Classical spins with pseudo-dipolar terms on the pyrochlore lattice, with J₁, P₂ and J₃

The infinite pyrochlore lattice has sites (0,0,0), (1,1,0), (1,0,1), (0,1,1), repeated with periods (2,2,0), (2,0,2) and (0,2,2), with metric R² = x² + y² + z². Each site has a classical unit vector S in three dimensions, and each pair of class 1 has the energy J₁ S·S′, each pair of class 2 has the energy P₂(n·S)(n·S′) and each pair of class 3 has the energy J₃ S·S′. For the separation (x, y, z) from S to S′, n is the shortest integer vector along it.

class | R² | example | pairs per site
1 | 2 | (0,0,0) to (1,1,0) | 3
2 | 6 | (0,0,0) to (2,−1,1) | 6
3 | 8 | (0,0,0) to (−2,2,0), no site at its midpoint | 3

Bound the ground-state energy per site, E₀, for (J₁, P₂, J₃) = (3, −1, 1), (5, 1, 2), (1, −1, 2) and (−6, −1, −2).

Decimal bounds are rounded outwards (lower ones down, upper ones up). Gaps come from the printed bounds.

The Luttinger–Tisza method relaxes |S| = 1 on every site to ⟨|S|²⟩ = 1 on average. The energy is then a quadratic form in Fourier modes, so E₀ ≥ min λ(k), where λ is the lowest eigenvalue of Λ = ½ Σ M e^(ik·r), summed over the separations r from one sublattice to another, with M the matrix of a bond S·MS′. Here k·r = ux + vy + wz, and the sublattices are those of (0,0,0), (0,1,1), (1,0,1) and (1,1,0). The entries of Λ are too long to list.

Symmetric points of the zone, with some exact eigenvalues, are:
k₁ = (0°, 0°, 0°): 3J₃ − J₁ − 10P₂ (×3), 2P₂ + 3J₃ − J₁ (×2), 8P₂ + 3J₃ − J₁, and six more
k₂ = (90°, 0°, 0°): J₁ − 8P₂ − J₃ (×2), J₁ − 4P₂ − J₃ (×2), −J₁ − J₃ (×2), J₁ − J₃ (×2), 4P₂ − J₁ − J₃ (×2), 8P₂ − J₁ − J₃ (×2)
k₃ = (90°, 45°, 0°)
k₄ = (45°, 45°, 45°): −J₁ − 8P₂ − J₃, 3J₃ (×3), and eight more

For (3, −1, 1), the largest singular value of M is 3 in class 1, 6 in class 2 and 1 in class 3, so term by term E₀ ≥ −3·3 − 6·6 − 3·1 = −48.
In floating point, λ = −8, −12, −11.1534, −10.5704 at the symmetric points. The least found is −12.3579, at k = (65.4°, 65.4°, 0°). A grid of N steps along each reciprocal period misses at most B(2π/N)²/8, where B sums bounds on Λ's second derivatives in those phases. With B = 201/4, the grids N = 8, 64, 8192 (refined only where needed, in interval arithmetic) have the least λ = −12.3479, −12.3566, −12.35788, and so prove E₀ ≥ −16.3, −12.418, −12.3579, in 30 s. The eigenvector there would need |S|² = (1.64, 0.36, 0.36, 1.64) on the sublattices.
Collinear spins with periods (2,0,2), (2,0,−2), (0,4,0), pointing along [0,−1,0] at (0,0,0), (0,1,1), (3,3,0), (3,2,1); [0,1,0] at (1,1,0), (1,0,1), (2,2,0), (2,3,1), have energies per site, coupling by coupling, of (−3, −8, −1) and E = −12. So −12.3579 ≤ E₀ ≤ −12. Relative to the size of the upper bound, the gaps were 300% (terms) and 3.0% (Luttinger–Tisza).

For (5, 1, 2), the largest singular value of M is 5 in class 1, 6 in class 2 and 2 in class 3, so term by term E₀ ≥ −3·5 − 6·6 − 3·2 = −57.
Here λ = −9, −7, −9.7384, −15 at the symmetric points. The least found is −15, at k₄. With B = 231/4, the grids N = 8, 64, 8192 each have the least λ = −15, and so prove E₀ ≥ −19.5, −15.070, −15.0001, in 7 s. The eigenvector at (45°, 45°, 45°) would need |S|² = (0, 4/3, 4/3, 4/3) on the sublattices.
Noncoplanar spins, optimized in the 16-site cell with periods (2,0,2), (2,4,−2), (−2,4,2) (directions not listed), have energies (−4.7716, −6.8432, −2) and E ≤ −13.6148. So −15.0001 ≤ E₀ ≤ −13.6148. The gaps were 319% (terms) and 10% (Luttinger–Tisza).

For (1, −1, 2), the largest singular value of M is 1 in class 1, 6 in class 2 and 2 in class 3, so term by term E₀ ≥ −3·1 − 6·6 − 3·2 = −45.
Here λ = −3.5498, −11, −10.4612, −10.1096 at the symmetric points. The least found is −11.3025, at k = (90°, 15.8°, 15.8°). With B = 219/4, the grids N = 8, 64, 8192 have the least λ = −11.1627, −11.2996, −11.30248, and so prove E₀ ≥ −15.4, −11.366, −11.3025, in 40 s. The eigenvector there would need |S|² = (0.33, 0.33, 1.67, 1.67) on the sublattices.
Collinear spins with periods (2,0,2), (2,0,−2), (0,4,0), pointing along [0,−1,0] at (0,0,0), (0,1,1), (3,3,0), (3,2,1); [0,1,0] at (1,1,0), (1,0,1), (2,2,0), (2,3,1), have energies (−1, −8, −2) and E = −11. So −11.3025 ≤ E₀ ≤ −11. The gaps were 309% (terms) and 2.8% (Luttinger–Tisza).

For (−6, −1, −2), the largest singular value of M is 6 in class 1, 6 in class 2 and 2 in class 3, so term by term E₀ ≥ −3·6 − 6·6 − 3·2 = −60.
Here λ = −36.1896, −4, −6.8968, −15.7442 at the symmetric points. The least found is −36.1896, at k₁. With B = 117/2, the grids N = 8, 64, 8192 each have the least λ = −36.1896, and so prove E₀ ≥ −40.8, −36.261, −36.1897, in 1 s.
Noncoplanar spins with periods (2,2,0), (2,0,2), (0,2,2), pointing along [−1996,95,95] at (0,0,0); [−1996,95,−95] at (1,1,0); [−1996,−95,95] at (1,0,1); [−1996,−95,−95] at (0,1,1), have energies (−17.89176, −12.29786, −6) and E ≤ −36.1896. So −36.1897 ≤ E₀ ≤ −36.1896. The gaps were 66% (terms) and 0.00028% (Luttinger–Tisza, all from the grid and rounding).